Flux 0 or π in the infinite-U Hubbard model on a chain with four-rings and five sites per cell

Spin-½ electrons move on an infinite one-dimensional lattice with sites A, B, C, D and E in each cell, and the operators c are projected so that no site is doubly occupied. Each cell's bonds, with the far end's cell offset in brackets, are of four types:
  α: A–C, B–D
  β: A–D
  γ: B–C
  δ: B–E, E–C(1)
Coordination numbers are 2 for A, D and E, and 3 for B and C.

  H = −Σ_bonds t T_ij,

with T_ij = Σ_σ (c†_iσ c_jσ + h.c.) and n_i = n_i↑ + n_i↓. Here t = 1. In a second model t has the opposite sign on A–D and E–C(1), in every cell. Which has the lower ground-state energy per site e, at n = 1/10, 1/5, 2/5, 3/5 and 4/5 electrons per site?

Bounds are rounded outwards (lower ones down, upper ones up). Gaps come from the printed numbers.

Only the product of signs around a ring matters. The mean diagonal element of the k-th power of the matrix −t_ij sums closed walks of k steps. For k = 2 to 6 it is 2.4, 0, 11.2, 0 and 58.8 in the first model, and 2.4, 0, 8, 0 and 30 in the second, so rings of four sites tell them apart.

Lower bounds come from Anderson's argument. In a symmetry-averaged state equivalent terms have equal means, so one cell of H − μ Σ n_i has the same mean as any cluster operator h with the same total coefficient for each type of term. That mean is at least the lowest level of h over all particle numbers. The equivalent sites are A ~ D and B ~ C. In the second model the symmetries may change signs of c, so within a type a hopping on a reversed bond counts with a minus sign. The coefficients are optimized on the sites A0 B0 C0 D0 E0, and then on A0 B0 C0 D0 E0 A1 B1 C1 D1, there with T_ij and S_i·S_j allowed on further pairs (S_i the spin at i), in 2 s a point. Sites are named by position, so B1 is site B of cell 1. Upper bounds are from matrix-product states of bond dimension up to 56. The gap between the two is given relative to the energy that the upper bound gains over uncorrelated sites, filled at random. These have energy 0.

For the first model at n = 2/5, with sites numbered from 1 as listed, the coefficients on five sites, at μ = −0.52, round to
  h = 0.11 T_13 − 2.11 T_24 − T_14 − T_23 − 2 T_25 + 0.17 n_1 + 0.87 n_4 + 1.19 n_2 − 0.15 n_3 + 0.52 n_5.
With 0, 1, 2, … electrons the lowest levels are about 0.00, −2.29, −2.745, −2.742, −1.47, 2.60. The proved minimum gives e ≥ [−2.7452 − 0.52 × 2]/5 ≥ −0.7571. A separate certificate, not shown, has less rounded coefficients, and its own minimum over all particle numbers gives −0.7560.

For the second, the coefficients on five sites, at μ = −0.57, round to
  h = −0.13 T_13 − 1.87 T_24 + T_14 − T_23 − 2 T_25 + 0.44 n_1 + 0.7 n_4 + 1.2 n_2 − 0.06 n_3 + 0.57 n_5.
The levels are about 0.00, −2.14, −2.508, −2.40, −1.03, 2.85. The proved minimum gives e ≥ [−2.5079 − 0.57 × 2]/5 ≥ −0.7296. A separate certificate with less rounded coefficients gives −0.7295.

The table's other lower bounds, including all those on 9 sites, come from separate certificates that are not shown. Unless stated otherwise, what follows uses the better lower bound in each row.
n | model | lower bound, 5 sites | lower bound, 9 sites | upper bound | gap
1/10 | first | −0.2482 | −0.2482 | −0.2416 | 2.7%
1/10 | second | −0.2215 | −0.2215 | −0.2140 | 3.5%
1/5 | first | −0.4963 | −0.4614 | −0.4543 | 1.6%
1/5 | second | −0.4429 | −0.4001 | −0.3947 | 1.4%
2/5 | first | −0.7560 | −0.7039 | −0.6950 | 1.3%
2/5 | second | −0.7295 | −0.6854 | −0.6777 | 1.1%
3/5 | first | −0.7428 | −0.6915 | −0.6827 | 1.3%
3/5 | second | −0.7548 | −0.7020 | −0.6888 | 1.9%
4/5 | first | −0.4963 | −0.4587 | −0.4530 | 1.3%
4/5 | second | −0.4866 | −0.4523 | −0.4437 | 1.9%

The second energy minus the first lies, at
  n = 1/10: between −0.2215 + 0.2416 = 0.0201 and −0.2140 + 0.2482 = 0.0342, so the first model is lower.
  n = 1/5: between −0.4001 + 0.4543 = 0.0542 and −0.3947 + 0.4614 = 0.0667, so the first model is lower.
  n = 2/5: between −0.6854 + 0.6950 = 0.0096 and −0.6777 + 0.7039 = 0.0262, so the first model is lower.
  n = 3/5: between −0.7020 + 0.6827 = −0.0193 and −0.6888 + 0.6915 = 0.0027, so these bounds do not decide. The trial energies differ by −0.0061.
  n = 4/5: between −0.4523 + 0.4530 = 0.0007 and −0.4437 + 0.4587 = 0.015, so the first model is lower.
The 5-site bounds already decide n = 1/10 and 1/5.